Temple's bound with a proved gap for a 12-site piece of the triangular lattice in the Hubbard model

The sites, with one orbital each, lie on a triangular grid:

 1   2   3
   4   5   6   7
     8       9  10  11
                  12

The 19 nearest-neighbour bonds are 1–2–3, 4–5–6–7, 9–10–11–12, 1–4, 2–4, 2–5, 3–5, 3–6, 4–8, 5–8, 6–9, 7–9, 7–10 and 10–12. The Hamiltonian is H = −t Σ hᵢⱼ + U Σ nᵢ↑nᵢ↓, where hᵢⱼ = Σσ (c†ᵢσ cⱼσ + h.c.) hops along a bond. Here t = 1 and U = 4, so energies are in units of t.

With three electrons and total spin 1/2, this finite lattice model has 572 multiplets, with energies E₀ ≤ E₁ ≤ …. We bound E₀ from both sides, using only products of the Hamiltonian with vectors.

Bounds are rounded outwards: lower ones (including Temple's ρ) down, and upper ones (the mean energies) up. Differences and percentages come from the printed numbers.

Temple's inequality says that a state with mean energy m and variance σ² gives E₀ ≥ m − σ²/(ρ − m), provided that m < ρ ≤ E₁. It follows from ⟨(H − E₀)(H − ρ)⟩ ≥ 0. A Ritz value for E₁ is an upper bound, so it can't serve as ρ. But the repulsion is positive, so no level Eⱼ falls as U grows, and at U = 0 all are known. The one-electron levels are −3.54573, −2.77264, −1.64750, −0.78617, −0.61803, 0.72091, 1 (twice), 1.25193, 1.58977, 1.61803 and 2.18942. Listing their occupations from the lowest up, the free doublets begin:

level | occupations | energy
E₀ | 21 | −9.86410
E₁ | 12 | −9.09101
E₂ | 201 | −8.73896
E₃–E₄ | 111 | −7.96587
E₅ | 2001 | −7.87763

So ρ = −9.092 is valid at U = 4. The trial states are Lanczos vectors grown from the free ground doublet, which has Σ⟨nᵢ↑nᵢ↓⟩ = 0.00385 + 0.03544 + 0.01520 + 0.03060 + 0.06212 + 0.02012 + 2×0.00745 + 0.00487 + 0.00516 + 2×0.00024 = 0.19274, and so m ≈ −9.86410 + 4×0.19274. The tridiagonal matrix begins with −9.09, 1.80, −3.06, −1.90, −1.65 on its diagonal and 1.58, 2.35, 2.53, 3.92 beside it. Lehmann's bound is Temple's for the vector of the same Krylov space that makes it highest. Widths are shares of the 0.249 that m gains in all.

Lanczos steps | m ≥ E₀ | σ² | ρ − m | Temple | width | Lehmann | width
0 | −9.09316149 | 2.4894 | 0.00116149 | −2152.4 | 860766% | −2152.4 | 860766%
1 | −9.317 | 0.109 | 0.225 | −9.81 | 198% | −9.79 | 190%
2 | −9.3359 | 0.0207 | 0.2439 | −9.421 | 34% | −9.407 | 29%
3 | −9.339 | 0.00791 | 0.247 | −9.372 | 13% | −9.361 | 8.8%
4 | −9.3407 | 0.00435 | 0.2487 | −9.359 | 7.3% | −9.3501 | 3.8%
6 | −9.34176 | 0.000990 | 0.24976 | −9.3458 | 1.6% | −9.3438 | 0.82%
8 | −9.34197 | 0.000095 | 0.24997 | −9.34236 | 0.16% | −9.34222 | 0.10%
10 | −9.3419889 | 0.0000058 | 0.2499889 | −9.342013 | 0.0097% | −9.342006 | 0.0069%

Taking E₀ ≈ −9.3419889, after two steps the upper bound is off by 0.0061 and Temple's by 0.079. The inequality allows the admixed states to sit at ρ, 0.250 above E₀, while their typical excitation energy σ²/(m − E₀) is 0.0207/0.0061 ≈ 3.4. The numerical E₁ ≈ −8.603 in place of ρ would narrow Temple's last bracket by a factor of 2.96. Temple's last bound is −9.342013, and Lehmann's best gives −9.342006 ≤ E₀ ≤ −9.3419889. This doublet is nondegenerate, with the next at least 0.2499889 higher.